A dilute three-dimensional Bose gas with a hard core and one repulsive step

Spinless bosons fill space, with ħ = mass = 1 and a pair potential v(r) that is infinite for r < 0.8, 16 up to r = 1 and 0 beyond. We bound the ground-state energy per particle, e, in the thermodynamic limit, at the densities n = 0.0002, n = 2×10⁻⁸, n = 2×10⁻¹⁰ and n = 10⁻¹⁶.

Bounds on e are rounded outwards (lower ones down, upper ones up), and the gaps between them come from the printed numbers. Each k² is rounded down.

Solve ∇²f = vf outwards, with sinh(κr)/r and cosh(κr)/r, κ = √v: κ = 4 gives f′/f = 5.024 at r = 1. Matching 1 − a/r gives the scattering length a = 5.024/6.024 = 0.8340. Energies marked * are in units of the dilute limit, 2πna.

Dyson's lemma. If −∇²f + vf = k²f has f > 0 and f′ ≥ 0 up to R, then integrating along rays in the other particles' Voronoi cells gives H ≥ k²X/2, where X counts the particles with a neighbour within R. The others form a packing, so their share is at most √2/(nR³) (Hales), and e ≥ k²(1 − share)/2.

From above, take such an f with f′(b) just above 0, scaled to 1 from b on. Its product over pairs has e = (n/2)∫g(v − ½∇²ln f) (Jackson–Feenberg). The bracket is nonnegative, and as f ≤ 1 the pair distribution obeys g ≤ f²/(1 − h)², with h = n∫(1 − f²). So e ≤ e₂/(1 − h)², where e₂ = (n/2)∫(f′² + vf²).

Quantity | n = 0.0002 | n = 2×10⁻⁸ | n = 2×10⁻¹⁰ | n = 10⁻¹⁶
na³ | 0.000116 | 1.16×10⁻⁸ | 1.16×10⁻¹⁰ | 5.80×10⁻¹⁷
R | 24 | 530 | 2600 | 320000
k² | 0.000192 | 1.68×10⁻⁸ | 1.42×10⁻¹⁰ | 7.63×10⁻¹⁷
packed share | 0.512 | 0.475 | 0.4023 | 0.432
e* ≥ | 0.0447 | 0.0420 | 0.0404 | 0.0413
b | 8 | 200 | 800 | 100000
h | 0.02832 | 0.00168 | 0.000269 | 2.10×10⁻⁶
e₂* | 1.14003 | 1.00502 | 1.00125 | 1.0000
e* ≤ | 1.2075 | 1.0085 | 1.0018 | 1.0001

Cells (Lieb–Yngvason). In Neumann cells of side ℓ, keep a share η of the kinetic energy, with gap Δ = ηπ²/(2ℓ²), and turn the rest into UX, with U = (1 − η)k²/2. In the constant state |0⟩ of p particles, let q be the chance that a pair is within R, and q₀ ≤ 1 its value without walls. Then ⟨X⟩ ≥ x = p(q/q₀)(1 − (1 − q₀)^(p−1)), and counting pairs gives ⟨X²⟩/⟨X⟩ ≤ w = min(p, p(p − 1)q[2 + (p − 2)(4q₀ + (p − 3)q)]/x). Since X ≥ X|0⟩⟨0|X/⟨X⟩, the cell's energy Eₚ is at least the smaller root of E² − (Δ + Uw)E + ΔUx, and E₁ = 0. If Eₚ ≥ μp − c up to a p at which Eₚ ≥ μp, superadditivity extends that to all p, and e ≥ μ − c/(nℓ³). The tables show a few p, and their x, w and Eₚ* use unrounded inputs.

n = 0.0002: ℓ = 22, R = 9, k² = 0.00409 and η = 0.48 give Δ* = 4.67, U* = 1.01 and q = 0.1723. Take μ* = 0.2509.
p | 2 | 4 | 6
x | 0.3447 | 1.532 | 2.940
w | 2.000 | 4.000 | 6.000
Eₚ* | 0.2534 | 0.9308 | 1.506
Eₚ* − μ*p | −0.2484 | −0.0728 | 0.0006
The worst of all p ≤ 6 is p = 1, so e* ≥ 0.2509 − 0.2509/2.1296, which certifies 0.133.

n = 2×10⁻⁸: ℓ = 580, R = 140, k² = 9.21×10⁻⁷ and η = 0.22 give Δ* = 30.8, U* = 3.43 and q = 0.04419. Take μ* = 0.6431.
p | 2 | 3 | 7 | 10
x | 0.08838 | 0.2573 | 1.603 | 3.158
w | 2.000 | 2.303 | 4.703 | 8.009
Eₚ* | 0.2494 | 0.7152 | 3.937 | 6.433
Eₚ* − μ*p | −1.0368 | −1.2141 | −0.5647 | 0.002
The worst of all p ≤ 10 is p = 3, so e* ≥ 0.6431 − 1.2141/3.90224, which certifies 0.331.

n = 2×10⁻¹⁰: ℓ = 3500, R = 550, k² = 1.5×10⁻⁸ and η = 0.19 give Δ* = 73.0, U* = 5.80 and q = 0.01353. Take μ* = 0.94368.
p | 2 | 4 | 9 | 17 | 24
x | 0.02706 | 0.1598 | 0.9206 | 3.264 | 6.274
w | 2.000 | 2.193 | 3.200 | 6.559 | 11.53
Eₚ* | 0.13560 | 0.79617 | 4.4743 | 14.280 | 22.668
Eₚ* − μ*p | −1.75176 | −2.97855 | −4.01882 | −1.76256 | 0.01968
The worst of all p ≤ 24 is p = 9, so e* ≥ 0.94368 − 4.01882/8.575, which certifies 0.475.

n = 10⁻¹⁶: ℓ = 800000, R = 48000, k² = 2.26×10⁻¹⁴ and η = 0.056 give Δ* = 824, U* = 20.4 and q = 0.0008449. Take μ* = 1.601.
p | 2 | 26 | 52 | 124 | 195
x | 0.001690 | 0.5433 | 2.191 | 12.20 | 29.33
w | 2.000 | 2.581 | 4.348 | 15.75 | 37.07
Eₚ* | 0.03278 | 10.52 | 42.23 | 221.8 | 427.3
Eₚ* − μ*p | −3.16922 | −31.106 | −41.022 | 23.276 | 115.105
The worst of all p ≤ 195 is p = 52, so e* ≥ 1.601 − 41.022/51.2, which certifies 0.799.

Result | n = 0.0002 | n = 2×10⁻⁸ | n = 2×10⁻¹⁰ | n = 10⁻¹⁶
e* ≥, cells reoptimized for Temple's Ux(Δ − Uw)/(Δ − Ux) | 0.0718 | 0.298 | 0.453 | 0.795
best gap/upper bound | 89% | 67% | 53% | 20%